Weighted Anderson clusters for a spin-½ Heisenberg strip with two sites, one triangle and one square per cell

Each cell n ∈ ℤ has spins aₙ and bₙ of length ½ (ħ = 1), and

H = Σₙ [aₙ·bₙ + bₙ·aₙ₊₁ + aₙ·aₙ₊₁ + bₙ·bₙ₊₂].

Bound the ground-state energy per cell, e, by sharing each coupling among its copies in a finite cluster, equally and then optimally.

Gaps come from the printed, rounded bounds.

If the translates of K add up to H, then e is at least K's lowest level. All bounds are verified and rounded outwards. On the consecutive sites b₁, a₂, b₂, a₃, b₃ (written b₁…b₃), equal shares give

K = (1/2) (a₂·b₂ + a₃·b₃ + b₁·a₂ + b₂·a₃) + a₂·a₃ + b₁·b₃.

The sectors of K begin at −1.6214 for total spin ½ (5 multiplets), −0.655 for 3/2 (4) and 1 for 5/2 (1). The lowest is a root of 16λ³ + 24λ² − 5λ − 3. So e ≥ −1.622.

The lowest multiplet has ⟨a₂·b₂⟩ = −0.01 and ⟨a₃·b₃⟩ = −0.26; ⟨b₁·a₂⟩ = −0.26 and ⟨b₂·a₃⟩ = −0.01. To first order, moving part of a positive coupling to a copy with a higher mean raises the level. Optimizing and rounding gives

K = a₂·b₂ + b₂·a₃ + a₂·a₃ + b₁·b₃.

The sectors of K begin at −1.5 for total spin ½, −0.5 for 3/2 and 1 for 5/2. So e ≥ −1.5.

Matrix-product states of bond dimension χ give e ≤ −0.811 (χ = 2), −0.891 (χ = 4), −0.964 (χ = 8), −0.978 (χ = 16), −0.989 (χ = 32) and −0.991 (χ = 48). For 12 of the 19 clusters tried, picked by their results, the table has the lower bound with equal shares, that level's total spin, and the bound with optimized shares. A gap is the distance to −0.991 as a fraction of |e| ≈ 0.991.

cluster | spins | states | equal shares | total spin | gap | optimized | gap | time
b₁…b₃ | 5 | 32 | −1.622 | ½ | 64% | −1.5 | 51% | 0.03 s
a₁…b₃ | 6 | 64 | −1.533 | 0 | 55% | −1.332 | 34% | 0.03 s
a₁…a₄ | 7 | 128 | −1.386 | ½ | 40% | −1.328 | 34% | 0.04 s
a₁…b₄ | 8 | 256 | −1.388 | 0 | 40% | −1.327 | 34% | 0.1 s
b₁…b₅ | 9 | 512 | −1.247 | ½ | 26% | −1.105 | 12% | 0.1 s
a₁…b₅ | 10 | 1024 | −1.229 | 0 | 24% | −1.089 | 9.9% | 0.3 s
b₁…b₆ | 11 | 2048 | −1.182 | ½ | 19% | −1.077 | 8.7% | 0.5 s
a₁…b₆ | 12 | 4096 | −1.142 | 0 | 15% | −1.072 | 8.2% | 1 s
a₁…a₇ | 13 | 8192 | −1.097 | ½ | 11% | −1.067 | 7.7% | 2 s
b₁…b₇ | 13 | 8192 | −1.159 | ½ | 17% | −1.067 | 7.7% | 1 s
a₁…b₇ | 14 | 16384 | −1.132 | 0 | 14% | −1.060 | 7.0% | 5 s
b₁…a₈ | 14 | 16384 | −1.132 | 0 | 14% | −1.060 | 7.0% | 6 s

So −1.060 ≤ e ≤ −0.991. The lower bound comes from the row a₁…b₇, by a separate certificate that is not printed. Optimized, a₁…b₅ already beats the −1.097 of 13 spins with equal shares. On b₁…b₆ optimizing gains 0.105. With the rest kept equal, reweighting aₙ·bₙ alone recovers 36% of the unrounded gain; bₙ·aₙ₊₁ alone, 36%; aₙ·aₙ₊₁ alone, 6%; bₙ·bₙ₊₂ alone, 4% (separate gains need not add up).

On b₁…a₈, the rounded shares below, listed from left to right, prove e ≥ −1.061. This cluster's −1.060 in the table above uses the shares before rounding. At the optimum, some state of the lowest level gives all copies of a term one mean. The means are uncertified.

term | copies' means at equal shares | new shares | common mean at the optimum | trial state
aₙ·bₙ | −0.36, −0.22, 0.02, −0.08, −0.45, −0.06 | 0.05, 0.22, 0.25, 0.28, 0.12, 0.08 | −0.121 | −0.125
bₙ·aₙ₊₁ | −0.28, 0.08, 0.02, −0.14, −0.10, −0.002, 0.03 | 0.01, 0.07, 0.23, 0.26, 0.26, 0.1, 0.07 | −0.109 | −0.125
aₙ·aₙ₊₁ | −0.36, −0.42, −0.48, −0.32, −0.14, −0.70 | 0.08, 0.2, 0.25, 0.26, 0.15, 0.06 | −0.378 | −0.352
bₙ·bₙ₊₂ | −0.59, −0.51, −0.24, −0.41, −0.65 | 0.14, 0.16, 0.34, 0.16, 0.2 | −0.452 | −0.390

Periodic rings have the uncertified energies per cell −0.9075 for 6 cells (above [−1.060, −0.991]), −0.9970 for 7 (inside) and −1.0514 for 8 (inside).

With coupling J on bₙ·bₙ₊₂, the cluster b₁…b₃ has these rounded best shares. The upper bounds use χ ≤ 16.

J | equal-share bound | shares of aₙ·bₙ | bₙ·aₙ₊₁ | e ≥ | e ≤
0.25 | −1.160 | 1, 0 | 0, 1 | −0.9375 | −0.761
0.5 | −1.301 | 1, 0 | 0, 1 | −1.125 | −0.805
1.5 | −1.968 | 1, 0 | 0, 1 | −1.875 | −1.175
2 | −2.325 | 1, 0 | 0, 1 | −2.25 | −1.380